Stark shift of cyclopropylsilane at 5 kV/cm

Treat cyclopropylsilane (SMILES [SiH3]C1CC1) as a rigid rotor with principal axes a, b and c, ignoring nuclear spin. Its calculated dipole (B3LYP/def2-SVPD) is 0.85 D along the a axis and 0.29 D along the c axis. With no angular momentum about the field, a state is a function of the field's direction n = (x, y, z) in the frame (a, b, c). In GHz, with its rounded rotational constants, a coupling of 0.5034 per D·kV/cm and L = −i n×∇ on the unit sphere,

H = 14.1 L_x² + 3.48 L_y² + 3.26 L_z² − 2.14x − 0.73z.

Bound its lowest eigenvalue E, and how well 5 kV/cm orients the dipole. All claims are about this model, not about experiment.

Bounds, including derived ones and any figure marked "at least", are rounded outwards (lower ones down, upper ones up), and the field term's minimum is rounded down. Gaps and percentages come from the printed bounds.

The field term alone gives E ≥ −2.26109. To use the kinetic energy, take Barta's bound E ≥ min Hψ/ψ with ψ = exp(k·n). The linear part of this local energy is (6.74k_x − 2.14)x + (17.58k_z − 0.73)z, when k_y = 0, and the rest is −14.1(n×k)_x² − 3.48(n×k)_y² − 3.26(n×k)_z². Cancelling the linear part, with k ≈ (0.318, 0, 0.0415), proves E ≥ −0.357. The better choice k = (0.293, 0, 0.0402) has

Hψ/ψ ≈ −0.16518x − 0.02328z − 0.00562x² + 0.08198xz − 0.30265y² − 0.29875z².

Add 0.3047(x² + y² + z² − 1), which is zero, and complete the squares:

0.2991(x + 0.1371z − 0.2762)² + 0.002046y² + 0.0003277(z − 0.9848)² − 0.32783.

Done in exact fractions, this gives E ≥ −0.3279.

From above, k = (0.31, 0, 0.04) has |⟨n⟩| = coth 2|k| − 1/(2|k|) = 0.2031455, with |k| = 0.3125700, and energy (0.2031455/0.3125700)(3.37·0.31² + 8.79·0.04² − 2.14·0.31 − 0.73·0.04). Hence E ≤ −0.23051.

For a convergent ladder, keep the spherical harmonics up to J, and within the rest replace the field term by its minimum, about −2.26109. That lowers H and leaves only shell J + 1 coupled; higher shells lie above 3.26(J + 2)(J + 3) − 2.26109. At J = 0 the coupled levels solve E = −2.14²/[3(4.479 − E)] − 0.73²/[3(15.319 − E)], the rest of shell 1 lies at 15.099, and the bound is the least of all these.

J | lower | Ritz (upper) | gap/|E| | time
0 | −0.33 | 0 | 143% | 5 ms
1 | −0.2313 | −0.2290 | 1.0% | 4 ms
2 | −0.2309777 | −0.2309746 | 0.0013% | 5 ms
3 | −0.23097752 | −0.23097751 | 4.3×10⁻⁶% | 6 ms

So the exponentials miss E by 42% from below and 0.20% from above, and the ladder passes them at J = 1 and J = 2. Second-order perturbation theory, −(2.14²/6.74 + 0.73²/17.58)/3 = −0.23659, is too low by at least 0.0056. Harmonic libration about the field, with quanta 3.967 and 4.456, gives half their sum less 2.26109, or 1.9504, too high by at least 2.1. Taken alone, the dipole along a gives [−0.22120, −0.22119] and the dipole along c gives [−0.010101, −0.010100]; their sum is too low by at least 0.00031.

E is concave in the field, and its slope against the relative field is −√(2.14² + 0.73²)⟨cos⟩, for the angle between dipole and field. At 4.95 and 5.05 kV/cm it is at least −0.226486 and −0.235512, against at most −0.230977 midway. So (−0.226486 + 0.230977)/0.01 ≤ √(2.14² + 0.73²)⟨cos⟩ ≤ (−0.230977 + 0.235512)/0.01, and for cyclopropylsilane ⟨cos⟩ lies in [0.1986, 0.2006]. The last Ritz state has ⟨n⟩ = (0.202, 0, 0.027), uncertified, for a dipole along (0.946, 0, 0.323). The next eigenvalue of this H, 6.74 above E without a field, lies in [6.865675, 6.865676] by the last row's matrices, which is 7.09665 to 7.09666 above it.

Gaps and ratios use the printed bounds unless stated. Intermediate decimals and uncertified values are each rounded from full precision, but the libration estimate uses the printed ones. The comparisons with E use the table's best bounds, which are tighter than the worked exponentials'.